Ground-state phase diagram of the hard-core lattice gas on the Shastry–Sutherland lattice

The infinite Shastry–Sutherland lattice has sites (1,−2), (−2,−1), (2,1), (−1,2), repeated with periods (6,0) and (0,6), with metric R² = x² + y². Each site has an occupation n = 0 or 1, and H = Σ V nᵢnⱼ − Σ μ nᵢ, counting each pair once, with couplings labelled by symmetry class. No two particles may form a pair of class 1 or 2.

class | R² | example | pairs per site
1 | 8 | (4,−1) to (2,1) | 1/2
2 | 10 | (2,1) to (−1,2) | 2
4 | 32 | (1,−2) to (5,2) | 1/2
5 | 34 | (1,−2) to (−4,1) | 2

Bound the ground-state energy per site, E₀, for all real V₄, V₅ and μ.

With spatial averages θ = ⟨n⟩ and P = ⟨nᵢnⱼ⟩, the energy per site is E = −μθ + (1/2)V₄P₄ + 2V₅P₅. An inequality that holds in every state of a small cluster can be averaged over all the cluster's symmetry images. That makes it a linear constraint on these moments in any configuration, periodic or not. Below, a, b, c, … are the values on a cluster's sites, in order, and brackets give the classes of their pairs.

On the pair a (1,−2), b (5,2) [in class 4], L₁ = ⟨b(1−a)⟩ = θ − P₄ ≥ 0.
On the triangle a (4,−1), b (−1,2), c (1,4) [bc excluded; ab, ac in class 5], the integer N = b+c−a has ⟨N⟩ = θ and ⟨N²⟩ = 3θ − 4P₅, so N(N−1) ≥ 0 gives L₂ = θ − 2P₅ ≥ 0.
On the rhombus a (1,−2), b (4,−1), c (2,1), d (5,2) [ab, ac, bc, bd, cd excluded; ad in 4], N = a+b+c+d has ⟨N⟩ = 4θ and ⟨N²⟩ = 4θ + 2P₄, so (N−1)(N−2) ≥ 0 gives L₃ = 1 − 4θ + P₄ ≥ 0.
On a (4,−1), b (2,1), c (−1,2), d (1,4) [ab, bc, bd, cd excluded; ac, ad in 5], N = a+b+c+d has ⟨N⟩ = 4θ and ⟨N²⟩ = 4θ + 4P₅, so (N−1)(N−2) ≥ 0 gives L₄ = 1 − 4θ + 2P₅ ≥ 0.

These, with the obvious P₄ ≥ 0 and P₅ ≥ 0, enclose a polytope with 5 vertices. As E is linear, its least value at a vertex bounds E₀ from below.

vertex | k with Lₖ = 0 | θ | P₄ | P₅ | E
I | 3, 4 | 1/4 | 0 | 0 | −μ/4
II | 1, 2 | 0 | 0 | 0 | 0
III | 1, 4 | 1/4 | 1/4 | 0 | (V₄ − 2μ)/8
IV | 2, 3 | 1/4 | 0 | 1/8 | (V₅ − μ)/4
V | 1, 2, 3, 4 | 1/3 | 1/3 | 1/6 | (V₄ + 2V₅ − 2μ)/6

Periodic structures realize these:
I: particles only where x − y ≡ 1 mod 3 (4-site cell).
II: the empty lattice.
III: particles only where y ≡ 0 mod 4 (8-site cell).
IV: particles only where y ≡ 1, 8 mod 12 (8-site cell).
V: particles only where y ≡ 1, 5 mod 9 (12-site cell).

As all 5 are realized, the bound is always exact. A realized vertex is a ground state wherever no adjacent vertex (in brackets) is lower:
I: μ ≥ 0 (II), V₄ ≥ 0 (III), V₅ ≥ 0 (IV), 2V₄ + 4V₅ ≥ μ (V).
II: μ ≤ 0 (I), V₄ ≥ 2μ (III), V₅ ≥ μ (IV), V₄ + 2V₅ ≥ 2μ (V).
III: V₄ ≤ 0 (I), 2μ ≥ V₄ (II), V₄ + 8V₅ ≥ 2μ (V).
IV: V₅ ≤ 0 (I), μ ≥ V₅ (II), 2V₄ + V₅ ≥ μ (V).
V: μ ≥ 2V₄ + 4V₅ (I), 2μ ≥ V₄ + 2V₅ (II), 2μ ≥ V₄ + 8V₅ (III), μ ≥ 2V₄ + V₅ (IV).

The last table starts from the box in which each moment has its own range, and admits the Lₖ by cluster size. It counts the region's vertices and those that a structure realizes. The searches whose results were kept took under 0.01 s, with candidate clusters and inequalities already listed.

inequalities | vertices | realized | relative volume
none | 8 | 1 | 288
up to 2 sites | 6 | 1 | 144
up to 3 sites | 5 | 1 | 48.0
up to 4 sites | 5 | 5 | 1.00